Density-matrix bounds for methyl hydroperoxide (CH₃OOH) as C–O1–O2 bends, (8e, 8o)

The model geometry is Cs, with these bond lengths in Å: C–O1 1.40; O1–O2 1.43; C–H1, C–H2 1.09; C–H3 1.09; O2–H4 0.97. Angles: O2–O1–C 109°, H3–C–O1 104°, H1–C–O1 111°, H4–O2–O1 102°. Dihedrals: H1–C–O1–O2 61°, O2–O1–C–H3 180°, H4–O2–O1–C 180°. From there the angle C–O1–O2 is set to θ = 90°, 105°, 120°, 135°, 150°, 165° and 180°, the two arms turning rigidly. At each point H is the Coulomb Hamiltonian of 8 electrons in the 8 natural orbitals of a ¹A′ CASSCF/cc-pVDZ solution, with 9 inner orbitals (7 a′, 2 a″) kept full. This finite model is defined by its integrals in double precision, and its lower bounds say nothing about the continuum.

Orbitals at 105° (Cs labels; main atomic weights):
1 (a′): σ(C–O, C–H); H1/H2 1s 38%, C 2s 29%, C 2p 24%
2 (a″): σ(C–H1, C–H2); C 2p 54%, H1/H2 1s 45%
3 (a′): σ(C–O1); O1 2p 56%, C 2p 33%
4 (a′): σ(O1–O2); O2 2p 50%, O1 2p 47%
5 (a′): σ*(O1–O2); O2 2p 43%, O1 2p 43%
6 (a′): σ*(C–O1); C 2p 32%, C 2s 25%, O1 2p 24%
7 (a″): σ*(C–H1, C–H2); H1/H2 1s 52%, C 2p 38%
8 (a′): σ*(C–H1, C–H2); H1/H2 1s 46%, C 2p 32%

E(θ) is H's lowest singlet eigenvalue, in millihartree (mEh) from −189.813 hartree. The correlation energy will mean its depth below the restricted Hartree–Fock solution of H that is reached from Φ, the closed-shell determinant of these orbitals with most weight in that state. How do the lower bounds hold up along this path, and do MP2 or coupled cluster fall below them?

Energy bounds are rounded outwards (lower ones down, upper ones up), and MP2, CCSD and CCSD(T) energies towards E. The bounds' gaps, and the percentages that follow, come from the printed numbers.

⟨H⟩ is linear in the one- and two-electron density matrices (the moments), so its minimum under conditions that every state obeys is a lower bound, here certified in interval arithmetic. The minimizing moments are called the optimum. With annihilators a, occupations n = a†a and their total N, ⟨B†B⟩ ≥ 0 for any linear combination B of monomials aa (D), a†a† (Q) or a†a (G). For aaa (T1) or a†aa (T2), the three-electron terms cancel in ⟨B†B + BB†⟩ ≥ 0. The moments are spin-invariant, and obey the sum rules ⟨X(N − 8)⟩ = ⟨XS_z⟩ = 0 for X = 1 or a†a.

Full CI gives the trial state Ψ (¹A′), which is numerically exact, so the gaps below are the lower bounds' own slack.
θ | natural occupations | weight of Φ | correlation energy | E ≤
90° | 1.98 1.98 1.97 1.94 0.06 0.03 0.02 0.02 | 0.94 | 114 | −98.207
105° | 1.98 1.98 1.97 1.94 0.06 0.03 0.02 0.02 | 0.94 | 112 | −112.400
120° | 1.98 1.98 1.97 1.94 0.06 0.02 0.02 0.02 | 0.94 | 111 | −101.430
135° | 1.98 1.98 1.97 1.94 0.07 0.02 0.02 0.02 | 0.94 | 111 | −75.844
150° | 1.98 1.98 1.98 1.93 0.07 0.02 0.02 0.02 | 0.94 | 110 | −41.762
165° | 1.98 1.98 1.98 1.94 0.06 0.02 0.02 0.02 | 0.94 | 106 | −6.458
180° | 1.99 1.98 1.98 1.95 0.05 0.02 0.02 0.01 | 0.95 | 95.9 | 16.530

Lower bounds, with each gap as a share of the correlation energy:
θ | DQ | DQG | DQG+T1 | DQG+T1+T2
90° | −476 (331%) | −106.14 (7.0%) | −100.24 (1.8%) | −98.448 (0.21%)
105° | −520 (364%) | −120.20 (7.0%) | −114.327 (1.7%) | −112.619 (0.20%)
120° | −533 (389%) | −109.11 (6.9%) | −103.320 (1.7%) | −101.633 (0.18%)
135° | −525 (405%) | −83.40 (6.8%) | −77.739 (1.7%) | −76.035 (0.17%)
150° | −491 (408%) | −49.13 (6.7%) | −43.669 (1.7%) | −41.942 (0.16%)
165° | −409 (380%) | −13.48 (6.6%) | −8.348 (1.8%) | −6.620 (0.15%)
180° | −245 (273%) | 9.66 (7.2%) | 14.726 (1.9%) | 16.406 (0.13%)
mean seconds | 0.2 | 0.4 | 0.8 | 5.7

Next is the DQG optimum, uncertified. An eigenvalue is the least value of a condition's mean square over B with coefficients of norm 1 (– if above −10⁻⁵).
θ | DQG gap | largest difference from Ψ's occupations | T1 eigenvalue | T2 eigenvalue | gap closed by T1
90° | 7.933 | 0.0035 | −0.0049 | −0.0075 | 74%
105° | 7.80 | 0.0035 | −0.0050 | −0.0074 | 75%
120° | 7.68 | 0.0035 | −0.0050 | −0.0077 | 75%
135° | 7.556 | 0.0035 | −0.0048 | −0.0079 | 75%
150° | 7.368 | 0.0036 | −0.0043 | −0.0084 | 74%
165° | 7.022 | 0.0036 | −0.0046 | −0.010 | 73%
180° | 6.87 | 0.0030 | −0.0050 | −0.0092 | 74%

At 90°, where the DQG gap is largest in mEh, Ψ has the leading weights |22220000⟩ 0.937, |22202000⟩ 0.029, |22020200⟩ 0.0064 (digits are occupations of that point's natural orbitals, in order). The DQG optimum violates T1, for example on orbitals 3 [σ(C–O1)], 4 [σ(O1–O2)], 5 [σ*(O1–O2)] and 6 [σ*(C–O1)]. Take B₁ = a₆↑a₃↓a₃↑ and B₂ = a₅↓a₄↑a₃↑ (braces are anticommutators).
rounded mean of | Ψ | DQG
{B₁†, B₁} = n₃↑n₃↓n₆↑ + (1−n₃↑)(1−n₃↓)(1−n₆↑) = 1 − n₃↑ − n₃↓ − n₆↑ + n₃↑n₃↓ + n₃↑n₆↑ + n₃↓n₆↑ | 0.0034 | 0.0026
{B₂†, B₂} = n₃↑n₄↑n₅↓ + (1−n₃↑)(1−n₄↑)(1−n₅↓) | 0.0014 | −0.0001
{B₁†, B₂} = [n₃↑ + (1−n₃↑)]a†₃↓a†₆↑a₅↓a₄↑ = a†₃↓a†₆↑a₅↓a₄↑ | −0.0003 | −0.0020
The last column's −0.0001 for B₂ is already impossible, and the cross term makes it worse. For B = B₁ + B₂, ⟨B†B + BB†⟩ = 0.0026 − 0.0001 − 2×0.0020 = −0.0015, against 0.0042 in Ψ. Alone, this 2×2 block gives E ≥ −106.08, closing 0.8% of the gap.

That optimum also violates T2, for example on orbitals 3 [σ(C–O1)], 4 [σ(O1–O2)], 5 [σ*(O1–O2)] and 6 [σ*(C–O1)]. Take B₁ = a†₃↓a₄↓a₄↑ and B₂ = a†₆↓a₅↓a₄↑.
rounded mean of | Ψ | DQG
{B₁†, B₁} = (1−n₃↓)n₄↑n₄↓ + n₃↓(1−n₄↑)(1−n₄↓) = n₃↓ − n₃↓n₄↑ − n₃↓n₄↓ + n₄↑n₄↓ | 0.0393 | 0.0365
{B₂†, B₂} = n₄↑n₅↓(1−n₆↓) + (1−n₄↑)(1−n₅↓)n₆↓ | 0.0033 | 0.0022
{B₁†, B₂} = [n₄↑ + (1−n₄↑)]a†₄↓a†₆↓a₅↓a₃↓ = a†₄↓a†₆↓a₅↓a₃↓ | 0.0095 | 0.0115
In the last column the cross term's size exceeds the Cauchy–Schwarz limit √(0.0365×0.0022) = 0.0090. For B = B₁ − 3B₂, ⟨B†B + BB†⟩ = 0.0365 + 9×0.0022 − 6×0.0115 = −0.0127, against 0.0120 in Ψ. Alone, this 2×2 block gives E ≥ −106.09, closing 0.6% of the gap.

At 105°, Ψ has the leading weights |22220000⟩ 0.938, |22202000⟩ 0.028, |22020200⟩ 0.0060. The DQG optimum violates T2, for example on orbitals 3 [σ(C–O1)], 4 [σ(O1–O2)], 5 [σ*(O1–O2)] and 6 [σ*(C–O1)]. Take B₁ = a†₄↓a₄↑a₃↑ and B₂ = a†₆↓a₅↑a₄↑.
rounded mean of | Ψ | DQG
{B₁†, B₁} = n₃↑n₄↑(1−n₄↓) + (1−n₃↑)(1−n₄↑)n₄↓ = n₄↓ + n₃↑n₄↑ − n₃↑n₄↓ − n₄↑n₄↓ | 0.0012 | 0.0003
{B₂†, B₂} = n₄↑n₅↑(1−n₆↓) + (1−n₄↑)(1−n₅↑)n₆↓ | 0.0003 | −0.0005
{B₁†, B₂} = −[n₄↑ + (1−n₄↑)]a†₃↑a†₆↓a₅↑a₄↓ = −a†₃↑a†₆↓a₅↑a₄↓ | 0.0003 | 0.0017
The last column's −0.0005 for B₂ is already impossible, and the cross term makes it worse. For B = B₁ − B₂, ⟨B†B + BB†⟩ = 0.0003 − 0.0005 − 2×0.0017 = −0.0036, against 0.0009 in Ψ. Alone, this 2×2 block gives E ≥ −120.07, closing 1.7% of the gap.

That optimum also violates T1, for example on orbitals 3 [σ(C–O1)], 4 [σ(O1–O2)] and 5 [σ*(O1–O2)]. Take B₁ = a₅↓a₄↑a₃↑ and B₂ = a₅↑a₄↑a₃↓.
rounded mean of | Ψ | DQG
{B₁†, B₁} = n₃↑n₄↑n₅↓ + (1−n₃↑)(1−n₄↑)(1−n₅↓) = 1 − n₃↑ − n₄↑ − n₅↓ + n₃↑n₄↑ + n₃↑n₅↓ + n₄↑n₅↓ | 0.0012 | −0.0005
{B₂†, B₂} = n₃↓n₄↑n₅↑ + (1−n₃↓)(1−n₄↑)(1−n₅↑) | 0.0005 | −0.0006
{B₁†, B₂} = [n₄↑ + (1−n₄↑)]a†₃↑a†₅↓a₅↑a₃↓ = a†₃↑a†₅↓a₅↑a₃↓ | 0.0006 | 0.0016
The last column's −0.0006 for B₂ is already impossible, and the cross term makes it worse. For B = B₁ − B₂, ⟨B†B + BB†⟩ = −0.0005 − 0.0006 − 2×0.0016 = −0.0043, against 0.0005 in Ψ. Alone, this 2×2 block gives E ≥ −120.11, closing 1.2% of the gap.

At 180°, Ψ has the leading weights |22220000⟩ 0.948, |22202000⟩ 0.023, |21120110⟩ 0.0060. The DQG optimum violates T1, for example on orbitals 4 [σ(O1–O2)], 5 [σ*(O1–O2)] and 7 [σ*(C–H1, C–H2)]. For B = a₇↑a₅↑a₄↑, {B†, B} = n₄↑n₅↑n₇↑ + (1−n₄↑)(1−n₅↑)(1−n₇↑) = 1 − n₄↑ − n₅↑ − n₇↑ + n₄↑n₅↑ + n₄↑n₇↑ + n₅↑n₇↑ has the mean 0.0011 in Ψ, but −0.0010 in that optimum. Alone, this inequality, the better of two tried, gives E ≥ 9.68, closing 0.3% of the gap.

MP2, CCSD (iterated from the CISD amplitudes) and CCSD(T) are floating-point values for the same H, on the restricted Hartree–Fock solution that Φ relaxes to.
θ | HOMO–LUMO gap (hartree) | MP2 | CCSD | CCSD(T)
90° | 0.95 | −67.5 | −97.72 | −97.99
105° | 0.96 | −81.6 | −111.95 | −112.202
120° | 0.96 | −70.3 | −100.97 | −101.239
135° | 0.94 | −44.4 | −75.35 | −75.650
150° | 0.91 | −10.5 | −41.20 | −41.55
165° | 0.89 | 22.9 | −5.86 | −6.23
180° | 0.88 | 42.4 | 16.96 | 16.692
All the values shown lie above the upper bounds, and so above E.

One point's lower bound and another's upper bound enclose E(180°) − E(105°), which the trial energies put at 128.93.
conditions | at least | at most | width over that
DQG | 9.66 − (−112.400) = 122.06 | 16.530 − (−120.20) = 136.73 | 11%
DQG+T1 | 14.726 − (−112.400) = 127.126 | 16.530 − (−114.327) = 130.857 | 2.9%
DQG+T1+T2 | 16.406 − (−112.400) = 128.806 | 16.530 − (−112.619) = 129.149 | 0.27%
DQG proves that 105° is the lowest of these points in this orbital space, whereas DQ cannot rule out 90°, 120°, 135°, 150°, 165° or 180°.